Exactly solvable pieces for the spin-5/2 Heisenberg model on a bond-depleted square lattice, J = (1, 1, 1)

Spins 5/2 sit on an infinite square lattice with 1/4 of its bonds removed. Its 2D cell has four sites (A, B1, B2, C), and B1(1,0) is B1 shifted by (1,0) cells. Each cell's six bonds form three symmetry classes:
class 1, J₁ = 1: B1–C, B2–C (making three-site paths)
class 2, J₂ = 1: A–B1(1,0), A–B2(−1,1) (making three-site paths)
class 3, J₃ = 1: A–B1, A–B2(0,1) (making three-site paths)
H = Σ J Sᵢ·Sⱼ counts each bond once, with ħ = 1. Bound the ground-state energy per site, e.

Decimal bounds are rounded outwards (lower ones down, upper ones up). Gaps and percentages come from the printed numbers.

Let cₖ be the mean of ⟨S·S⟩ over class k. The classes have 1/2, 1/2 and 1/2 bonds per site, so e = (1/2)c₁ + (1/2)c₂ + (1/2)c₃. An operator inequality on a small piece, averaged over its symmetry copies, constrains c₁, c₂ and c₃ in any state. Minimizing e under such constraints gives a lower bound. A piece's sites are numbered as listed, and a sum of spins shares its letter with its quantum number.

Single bonds allow −35/4 ≤ c₁, c₂, c₃ ≤ 25/4, so e ≥ −105/8, with the optimum c = (−35/4, −35/4, −35/4).

Stars.
(a) On the three-arm star {B1, A, C, A(−1,0)}, K = S₂+S₃+S₄ and T = S₁+K give S₁·K = (1/2)T(T+1) − (1/2)K(K+1) − 35/8, with minimum −85/4 at (K, T) = (15/2, 5) (next −75/4 at (13/2, 4), then −65/4 at (11/2, 3)). Its bonds 1–3 (class 1), 1–4 (class 2) and 1–2 (class 3) give c₁ + c₂ + c₃ ≥ −85/4, which the last optimum's −105/4 violates.
By (a), e = (1/2)(c₁ + c₂ + c₃) ≥ −85/8, now at c = (−15/2, −15/2, −25/4).

Complete multipartite pieces.
(b) On the square {A, A(1,0), B1(1,0), B2(0,1)} (opposite corners first), K = S₁+S₂, L = S₃+S₄ and T = K+L give K·L = (1/2)T(T+1) − (1/2)L(L+1) − (1/2)K(K+1), with minimum −30 at (K, L, T) = (5, 5, 0) (next −29 at (5, 5, 1)). Its bonds 1–3, 2–4 (class 2) and 1–4, 2–3 (class 3) give 2c₂ + 2c₃ ≥ −30, which the last optimum's −55/2 satisfies.
They gain nothing, as c = (−15/2, −15/2, −25/4) still satisfies the one inequality kept for these pieces.

Trial states give upper bounds.
Put B1 and B2 down and A and C up in every cell. Then 2 of 2, 2 of 2 and 2 of 2 bonds are antiparallel, so c = (−25/4, −25/4, −25/4) and e ≤ −75/8 = −9.375.
On each antiparallel bond, with i up and j down, now apply exp(−2iθ SˣᵢSʸⱼ), and write s = sin θ, u = cos θ. These gates commute, and a partner of spin S shortens a site's mean spin by u^(2S). Summing 2S over a site's partners gives m = 20 (A), 15 (B1, B2) and 10 (C). With g = uᵐ⁻¹, a gated bond's ⟨S·S⟩ is multiplied by gᵢgⱼ + s(gᵢ + gⱼ):
  c₁ = −(25/4)u²³ − (25/4)su⁹ − (25/4)su¹⁴
  c₂ = −(25/4)u³³ − (25/4)su¹⁴ − (25/4)su¹⁹
  c₃ = −(25/4)u³³ − (25/4)su¹⁴ − (25/4)su¹⁹
At s = 0.07, c ≈ (−6.75738, −6.60370, −6.60370) and e ≤ −9.9823.

Each row keeps the pieces above it, except in the last column. Gaps run from the exact fractions above to the −9.9823 of the gated state, relative to its magnitude.
pieces added | inequalities kept for these pieces (the strongest for each left side) | e ≥ | gap | e ≥ from these and single bonds
single bonds | 6 | −13.1250 | 31% | −13.1250
stars | 9 | −10.6250 | 6.4% | −10.6250
complete multipartite pieces | 1 | −10.6250 | 6.4% | −11.8750
The last column also rests on:
  for complete multipartite pieces, e = (1/2)c₁ + (1/4)(2c₂ + 2c₃) ≥ −35/8 − 15/2 = −95/8
Of the inequalities kept in all rows together, eight aren't printed above, as no bound in the table needs them.

So −10.6250 ≤ e ≤ −9.9823. With e ≤ −9.9823, the inequalities above force c₁ ≤ −4.964; c₂ ≤ −2.464; c₃ ≤ −2.464.

Varying J₂ alone also uses:
  c₁ + c₃ ≥ −15, from equal weights on the two-arm star {B1, A, C}
  2c₁ ≥ −15, from equal weights on the two-arm star {C, B1, B2}
  2c₂ + c₃ ≥ −85/4, from equal weights on the three-arm star {A, B1, B1(1,0), B2(−1,1)}
The bound is then a broken line:
J₂ | optimal c | e ≥
0 to 1 | (−15/2, −25/4, −15/2) | −15/2 − (25/8)J₂
1 to 2 | (−15/2, −15/2, −25/4) | −55/8 − (15/4)J₂